Three lower bounds compared for a well between two plateaus

A particle on the line has H = −d²/dx² + V with V = 12 tanh⁴x + 4 tanh²x + tanh x (ħ²/2m = 1). E₀ is its lowest energy. Bound E₀ by a solvable potential, by a factorization and by Temple's inequality.

Bounds are rounded outwards (lower ones down, upper ones up), and energy variances are rounded up. Gaps, percentages and ratios of misses come from the rounded numbers as printed.

Put t = tanh x ∈ (−1, 1), so that t′ = 1 − t² and V = 12t⁴ + 4t² + t, which tends to 15 on the left and 17 on the right.

The Rosen–Morse potential V₀ = 204t²/25 + 24t/25 has levels eₙ = 204/25 − (12/5 − n)² − (144/625)/(12/5 − n)² while 12/5 − n > 2√3/5, and a continuum from 36/5. Since
  V − V₀ + 2/5 = 12t⁴ − 104t²/25 + t/25 + 2/5 = (t + 5/12)²[12(t − 5/12)² + 1/150] + (31t/900 + 107/2880) ≥ 0
min–max gives E₀ ≥ 59/25 − 2/5 = 49/25.

For real W(x), integrating ‖ψ′ + Wψ‖² by parts gives H = A†A + U, with A = d/dx + W and U = V + W′ − W². As A†A ≥ 0, E₀ ≥ inf U, and a number lies under U if the difference can be written with no negative term. With W = kt³ + bt + a, U = −k²t⁶ + (−2bk − 3k + 12)t⁴ − 2akt³ + (−b² − b + 3k + 4)t² + (1 − 2ab)t + b − a², and inf U is largest near a = 0.193, b = 2.41 and k = 1.22. For W = 6t³/5 + 97t/40 + 3/16,
  W′ = −18t⁴/5 + 47t²/40 + 97/40 and W² = 36t⁶/25 + 291t⁴/50 + 9t³/20 + 9409t²/1600 + 291t/320 + 9/256
  U = −36t⁶/25 + 129t⁴/50 − 9t³/20 − 1129t²/1600 + 29t/320 + 3059/1280
  U − 58/25 = (t − 1/2)²[(t + 3/8)²[(1 − t)(36t/25 + 9/5) + 113/800] + (1/32)(t + 3/40)² + 227/87040] + (729/13600)(t + 7/54)² ≥ 0
so E₀ ≥ 58/25 = 2.32.

Let E₁ be the bottom of the rest of the spectrum. The Rosen–Morse potential V₀ = 12t² + t has levels eₙ = 12 − (3 − n)² − (1/4)/(3 − n)² while 3 − n > √2/2, and a continuum from 11. Since
  V − V₀ + 4/3 = 12t⁴ − 8t² + 4/3 = 12(t² − 1/3)² ≥ 0
min–max gives E₁ ≥ 127/16 − 4/3 = 317/48 > 13/2. If E₁ ≥ ρ, then (H − E₀)(H − ρ) ≥ 0, so a state of mean energy η < ρ and variance σ² gives Temple's bounds η − σ²/(ρ − η) ≤ E₀ ≤ η.

For ψ = φ = e^(−x/4) sech³x, (H − 47/16)ψ = (12t⁴ − 8t² − t/2)φ. Averaging over the normalized φ², (n + 6)⟨tⁿ⁺¹⟩ = n⟨tⁿ⁻¹⟩ − (1/2)⟨tⁿ⟩, so ⟨t⟩ = −1/12, ⟨t²⟩ = 25/168, ⟨t³⟩ = −27/896, ⟨t⁴⟩ = 827/16128, ⟨t⁵⟩ = −943/64512, ⟨t⁶⟩ = 1031/43008 and ⟨t⁸⟩ = 3901/294912. Then
  (ψ, (H − 47/16)ψ) = ⟨12t⁴ − 8t² − t/2⟩ = 827/1344 − 25/21 + 1/24 = −239/448
  ‖(H − 47/16)ψ‖² = ⟨144t⁸ − 192t⁶ − 12t⁵ + 64t⁴ + 8t³ + t²/4⟩ = 3901/2048 − 1031/224 + 943/5376 + 827/252 − 27/112 + 25/672 = 10237/18432
so η = 47/16 − 239/448 = 1077/448 and σ² = 10237/18432 − (239/448)² < 0.271. Thus E₀ ≥ 1077/448 − 0.271/(13/2 − 1077/448) > 2.337.

So 2.337 ≤ E₀ ≤ 2.405, a gap of 2.8% of the zero-point energy (2.45). Numerically (uncertified) E₀ ≈ 2.3863. On the same scale the lower bounds 1.960, 2.320 and 2.337 miss it by 17%, 2.7% and 2.0%, and the upper by 0.76%. Here Temple's inequality comes 0.0663/0.0493 ≈ 1.3 times closer than the factorization.